Magnetization steps of spins 1/2 on a 13-site fragment of the honeycomb lattice

All 13 sites have spin s = 1/2. H = Σ J Sᵢ·Sⱼ over 12 bonds:
J = 1 on 1–4, 2–3, 2–5, 4–5, 5–6, 6–7, 7–8, 8–10, 9–10, 9–11, 10–12, 12–13
Bound the lowest energy E(S) of each total spin. With M the total Sᶻ, which M are provably the ground state's in H − hM?

Bounds on E(S) are rounded outwards (lower ones down, upper ones up), and the largest ε is rounded up. Gaps, steps and percentages come from the printed numbers.

The polarized state has E(13/2) = 12×0.25 = 3. A magnon Σ uᵢS⁻ᵢ lowers this by ε if εuᵢ = Σⱼ J sⱼ(uᵢ − uⱼ). Here Σⱼ J sⱼ is 0.5 on {1,3,11,13}, 1 on {2,4,6,7,8,9,12} and 1.5 on {5,10}, which leads to ε(ε² − (3/2)ε + 1/4)²(ε⁴ − 4ε³ + (19/4)ε² − (7/4)ε + 1/16)(ε⁴ − 5ε³ + (33/4)ε² − 5ε + 13/16) = 0. The largest ε is the top root of ε⁴ − 5ε³ + (33/4)ε² − 5ε + 13/16, just under 2.2478. Magnons are bosons whose hard cores and SᶻSᶻ repulsion (J > 0) only raise the energy, so E(13/2 − k) ≥ 3 − 2.2478k, and ε is the saturation field.

For S = 9/2, split H − 2.4M into solvable pieces, whose minima add up to a lower bound. S(A) sums the spins on the sites A, and a ⊗ b → c gives the sizes of two spins and of their sum. M′ is a piece's own M:
  S₁·S₄ − M′ is least at 1/2 ⊗ 1/2 → 0: −0.75 − 1×0 = −0.75; likewise S₂·S₃, S₉·S₁₁ and S₁₂·S₁₃
  0.2 S₂·S₅ − 0.2M′ is least at 1/2 ⊗ 1/2 → 0: 0.2×(−0.75) − 0.2×0 = −0.15; likewise S₄·S₅, S₉·S₁₀ and S₁₀·S₁₂
  0.2 S₅·S₆ − 0.2M′ is least at 1/2 ⊗ 1/2 → 0: 0.2×(−0.75) − 0.2×0 = −0.15; likewise S₈·S₁₀
  S₆·S₇ − M′ is least at 1/2 ⊗ 1/2 → 0: −0.75 − 1×0 = −0.75; likewise S₇·S₈
  0.4 S₅·S(2,4) − 0.6M′ is least at 1/2 ⊗ 1 → 1/2: 0.4×(−1) − 0.6×(1/2) = −0.7; likewise S₁₀·S(9,12)
  0.4 S₅·S(2,6) − 0.6M′ is least at 1/2 ⊗ 1 → 1/2: 0.4×(−1) − 0.6×(1/2) = −0.7; likewise S₅·S(4,6), S₁₀·S(8,9) and S₁₀·S(8,12)
Bonds in several pieces get their full J: 2×0.4 + 0.2 = 1 on 2–5, 5–6 (and bonds equivalent by symmetry). The pieces' fields total 1 on 1, 3, 11, 13; 1 + 2×0.6 + 0.2 = 2.4 on 2, 4, 6, 8, 9, 12; 3×0.6 + 3×0.2 = 2.4 on 5, 10; 2×1 = 2 on 7. The field missing on single spins costs at most 4×1.4×(1/2) + 0.4×(1/2) = 3. The sum is −4×0.75 − 4×0.15 − 2×0.15 − 2×0.75 − 2×0.7 − 4×0.7 − 3 = −12.6, so at M = S, E(S) ≥ −12.6 + 2.4S.

A moment bound minimizes ⟨H⟩ requiring only ⟨O†O⟩ ≥ 0 for spin polynomials O of a given degree (at degree 3, scalars and vectors on connected sites), and that S² acts as S(S+1) in the moments used. From degree 2 it also uses two facts about a sector's lowest state: ⟨[H, Sᵢ·Sⱼ×Sₖ]⟩ = 0, and ⟨[O, [H, O]]⟩ ≥ 0 for O = Σ c Sᵢ·Sⱼ. At S = 9/2 the sizes are 23 (<0.1 s), 426 (0.3 s) and 535 (0.6 s) moments. Certified bounds on E(S), with the pieces retuned for each S:
S | multiplets | magnons ≥ | pieces ≥ | degree 1 ≥ | degree 2 ≥ | degree 3 ≥ | trial ≤
11/2 | 12 | 0.752 | 0.600 | −4.779 | 0.752 | 0.752 | 0.753
9/2 | 65 | −1.496 | −1.800 | −6.166 | −1.444 | −1.434 | −1.430
7/2 | 208 | −3.744 | −3.750 | −7.266 | −2.884 | −2.830 | −2.800
5/2 | 429 | −5.992 | −4.929 | −8.094 | −4.023 | −3.941 | −3.864
3/2 | 572 | −8.239 | −5.864 | −8.667 | −4.954 | −4.904 | −4.882
1/2 | 429 | −10.487 | −6.000 | −9.001 | −5.506 | −5.503 | −5.501

Relative to the spectrum's width, about 3 + 5.501 = 8.501, the worst gaps to the trial energies are 59% for magnons (at S = 1/2), 13% for pieces (at S = 5/2), 65% for degree 1 (at S = 11/2), 1.9% for degree 2 (at S = 5/2) and 0.91% for degree 3 (at S = 5/2).

M = S is lowest wherever its trial energy − hS is below the lower bound − hS′ of every other spin S′. That proves these steps below saturation:
  M = 1/2 between h = 0 and −4.904 + 5.501 = 0.597
  M = 3/2 between h = −4.882 + 5.503 = 0.621 and −3.941 + 4.882 = 0.941
  M = 7/2 between h = −2.8 + 3.941 = 1.141 and −1.434 + 2.8 = 1.366
  M = 9/2 between h = −1.43 + 2.83 = 1.4 and 0.752 + 1.43 = 2.182
  M = 11/2 between h = 0.753 + 1.434 = 2.187 and 3 − 0.753 = 2.247
The widest of these, at 9/13 of the full M, spans 35% of the saturation field. The table leaves M = 5/2 undecided. The graph is bipartite, so Lieb–Mattis gives S = 1/2 at h = 0 without any numerics.